Casimir bounds for Fe₈Mn₂ as a 10-site fragment of the kagome lattice

Sites 1, 2 are Mn²⁺ (s = 5/2); sites 3…10 are Fe³⁺ (s = 5/2). H = Σ J Sᵢ·Sⱼ over 12 bonds (model values, cm⁻¹):
J = 30 on 3–4, 4–5, 4–7, 5–6, 5–8, 7–9, 8–10, 9–10
J = 20 on 3–7, 6–8
J = 10 on 1–3, 2–6
Bound E₀, the lowest of its 6.0×10⁷ energies, by splitting H into solvable pieces.

Bounds are rounded outwards (lower ones down, upper ones up). Gaps, the slack and its shares come from the printed numbers.

If H is a sum of pieces, E₀ is at least the sum of their lowest eigenvalues. S(A) sums the spins on the sites A, so S(A)² = Σ s(s+1) + 2Σ Sᵢ·Sⱼ. Two such spins of sizes a and b, coupled to c (written a ⊗ b → c), have S(A)·S(B) = [c(c+1) − a(a+1) − b(b+1)]/2. Images are under (1 2)(3 6)(4 5)(7 8)(9 10).

Minimizing each bond, E₀ ≥ −2×10×(5/2)×(5/2 + 1) − 8×30×(5/2)×(5/2 + 1) − 2×20×(5/2)×(5/2 + 1) = −2625. That would need S₃·S(1,4,7) = −3×8.75 = −26.25, below its minimum −21.25.

A star is a site with some of its neighbours. A linear program shares the couplings among stars:
  15 S₄·S(3,5,7) ≥ −15×(5/2)×(15/2 + 1) = −318.75; likewise S₅·S(4,6,8)
  15 S₇·S(3,4,9) ≥ −15×(5/2)×(15/2 + 1) = −318.75; likewise S₈·S(5,6,10)
  10 S₃·S(1,4) ≥ −10×(5/2)×(5 + 1) = −150; likewise S₆·S(2,5)
  5 S₃·S(4,7) ≥ −5×(5/2)×(5 + 1) = −75; likewise S₆·S(5,8)
  15 S₉·S(7,10) ≥ −15×(5/2)×(5 + 1) = −225; likewise S₁₀·S(8,9)
Pairs in several pieces get their full J: 15 + 10 + 5 = 30 on 3–4; 15 + 5 = 20 on 3–7; 2×15 = 30 on 4–5, 4–7, 7–9, 9–10 (and pairs equivalent by symmetry). So E₀ ≥ −2×318.75 − 2×318.75 − 2×150 − 2×75 − 2×225 = −2175. No weights do better: ⟨Sᵢ·Sⱼ⟩ = −6.25 on 1–3, 2–6, 3–7, 4–5, 4–7, 5–8, 6–8, 9–10; −8.75 on 3–4, 5–6, 7–9, 8–10 obeys all such inequalities at this energy. But it makes S(3,4,7)² = 26.25 + 2×(−8.75 − 2×6.25) = −16.25, below its minimum 0.75.

Adding triangles:
  10 S₃·S(1,4) ≥ −10×(5/2)×(5 + 1) = −150; likewise S₆·S(2,5)
  10 S(3,4,7)² ≥ 10×(1/2)×(3/2) = 7.5; likewise S(5,6,8)²
  10 S₇·S(4,9) ≥ −10×(5/2)×(5 + 1) = −150; likewise S₈·S(5,10)
  15 S₉·S(7,10) ≥ −15×(5/2)×(5 + 1) = −225; likewise S₁₀·S(8,9)
  30 S₄·S₅ ≥ −30×(5/2)×(5/2 + 1) = −262.5
  5 S₇·S₉ ≥ −5×(5/2)×(5/2 + 1) = −43.75; likewise S₈·S₁₀
Pairs in several pieces get their full J: 20 + 10 = 30 on 3–4, 4–7; 15 + 10 + 5 = 30 on 7–9; 2×15 = 30 on 9–10 (and pairs equivalent by symmetry). Subtract the squares' s(s+1) terms, 60×8.75 = 525. So E₀ ≥ −2×150 + 2×7.5 − 2×150 − 2×225 − 262.5 − 2×43.75 − 525 = −1910.

S(A)², S(B)² and S(A)·S(B) commute, so mixed pieces are solvable too, bonded or not:
  15 S₄·S(3,5,7) + 2.5 S(3,5,7)² is least at 5/2 ⊗ 15/2 → 5: 15×(−21.25) + 2.5×63.75 = −159.375 [2 images]
  12.4 S₇·S(3,4,9) + 3.4 S(3,4,9)² is least at 5/2 ⊗ 9/2 → 2: 12.4×(−13.75) + 3.4×24.75 = −86.35 [2 images]
  −5 S₄·S(6,8) + 1.3 S(6,8)² is least at 5/2 ⊗ 4 → 13/2: −5×10 + 1.3×20 = −24 [2 images]
  2.6 S₇·S(4,9) ≥ −2.6×(5/2)×(5 + 1) = −39; likewise S₈·S(5,10)
  −6.8 S₉·S(3,4) + 4.1 S(3,4)² is least at 5/2 ⊗ 2 → 9/2: −6.8×5 + 4.1×6 = −9.4 [2 images]
  15 S₉·S(7,10) ≥ −15×(5/2)×(5 + 1) = −225; likewise S₁₀·S(8,9)
  10 S₁·S₃ ≥ −10×(5/2)×(5/2 + 1) = −87.5; likewise S₂·S₆
Pairs in several pieces get their full J: 15 + 8.2 + 6.8 = 30 on 3–4; 5 − 5 = 0 on 3–5, 4–8; 12.4 + 5 + 2.6 = 20 on 3–7; 6.8 − 6.8 = 0 on 3–9, 4–9; 2×15 = 30 on 4–5, 9–10; 15 + 12.4 + 2.6 = 30 on 4–7, 7–9 (and pairs equivalent by symmetry). Subtract the squares' s(s+1) terms, 57×8.75 = 498.75. So E₀ ≥ −2×159.375 − 2×86.35 − 2×24 − 2×39 − 2×9.4 − 2×225 − 2×87.5 − 498.75 = −1760.

Any state's mean energy bounds E₀ from above. A collinear state with 2, 3, 5, 7, 10 down frustrates 3–7, 6–8 and gives −8×187.5 − 2×62.5 + 2×125 = −1375. In a coupled state Sᵢ acts as gᵢS(A) (projection theorem), with g = 1 at first. Joining A to B adds the energy K times the product S(A)·S(B), where K = Σ J gᵢgⱼ over the bonds between them:
  Align S(2,3) to 5: g = 1/2.
  Align S(8,9) to 5: g = 1/2.
  S(8,9) with S₁₀, 5 ⊗ 5/2 → 5/2: product (8.75 − 30 − 8.75)/2 = −15, K = 2×30×(1/2) = 30, energy −450; g scales by (30 − 15)/8.75 = 12/7 and −5/7.
  S₄ with S(8,9,10), 5/2 ⊗ 5/2 → 5: product (30 − 8.75 − 8.75)/2 = 6.25, K = 0, energy 0; g scales by 1/2 and 1/2.
  S(4,8,9,10) with S₇, 5 ⊗ 5/2 → 5/2: product (8.75 − 30 − 8.75)/2 = −15, K = 30×(1/2) + 30×(3/7) = 195/7, energy −2925/7; g scales by (30 − 15)/8.75 = 12/7 and −5/7.
  S(4,7,8,9,10) with S₆, 5/2 ⊗ 5/2 → 5: product (30 − 8.75 − 8.75)/2 = 6.25, K = 20×(36/49) = 720/49, energy 4500/49; g scales by 1/2 and 1/2.
  S(4,6…10) with S₅, 5 ⊗ 5/2 → 5/2: product (8.75 − 30 − 8.75)/2 = −15, K = 30×(3/7) + 30×(1/2) + 30×(18/49) = 1905/49, energy −28575/49; g scales by (30 − 15)/8.75 = 12/7 and −5/7.
  S(2,3) with S(4…10), 5 ⊗ 5/2 → 5/2: product (8.75 − 30 − 8.75)/2 = −15, K = 10×(1/2)×(6/7) + 30×(1/2)×(36/49) + 20×(−30/49)×(1/2) = 450/49, energy −6750/49; g scales by (30 − 15)/8.75 = 12/7 and −5/7.
  S₁ with S(2…10), 5/2 ⊗ 5/2 → 0: product (0 − 8.75 − 8.75)/2 = −8.75, K = 10×(6/7) = 60/7, energy −75.
So E₀ ≤ −450 − 2925/7 + 4500/49 − 28575/49 − 6750/49 − 75 = −77025/49, with S = 0.

method | certified E₀ | relative gap to −1647.4
12 bonds | ≥ −2625.0 | 59%
+ 26 stars | ≥ −2175.0 | 32%
+ 2 triangles | ≥ −1910.0 | 16%
14 pieces as above | ≥ −1760.0 | 6.8%
best mixed pieces found (0.9 s) | ≥ −1729.9 | 5.0%
SDP, ⟨O†O⟩ ≥ 0 for O linear in the spins (25 moments, <0.1 s) | ≥ −1968.8 | 20%
SDP, O quadratic (560 moments, 0.4 s) | ≥ −1667.0 | 1.2%
collinear | ≤ −1375.0 | 17%
coupled | ≤ −1571.9 | 4.6%
matrix-product state (80 multiplets kept, S = 0, 1 s) | ≤ −1647.4 | 0

Uncertified ⟨Sᵢ·Sⱼ⟩, averaged over images, in the matrix-product state (coupled state in brackets): −7.76 (−6.96) on 1–3, −5.72 (−6.51) on 3–4, 1.45 (4.59) on 3–7, −6.79 (−6.43) on 4–5, −5.62 (−6.51) on 4–7, −7.56 (−6.96) on 7–9, −7.10 (−7.50) on 9–10. The last split's slack, −1647.4 + 1760 = 112.6, divides among its pieces by how far their means in that state (from unrounded correlations) exceed their minima:
piece | mean | minimum | share with images
12.4 S₇·S(3,4,9) + 3.4 S(3,4,9)² | −72.7 | −86.35 | 24%
−6.8 S₉·S(3,4) + 4.1 S(3,4)² | 2.5 | −9.4 | 21%
10 S₁·S₃ | −77.6 | −87.5 | 18%
15 S₄·S(3,5,7) + 2.5 S(3,5,7)² | −153.3 | −159.375 | 11%
15 S₉·S(7,10) | −219.9 | −225 | 9%
−5 S₄·S(6,8) + 1.3 S(6,8)² | −19.1 | −24 | 9%
2.6 S₇·S(4,9) | −34.3 | −39 | 8%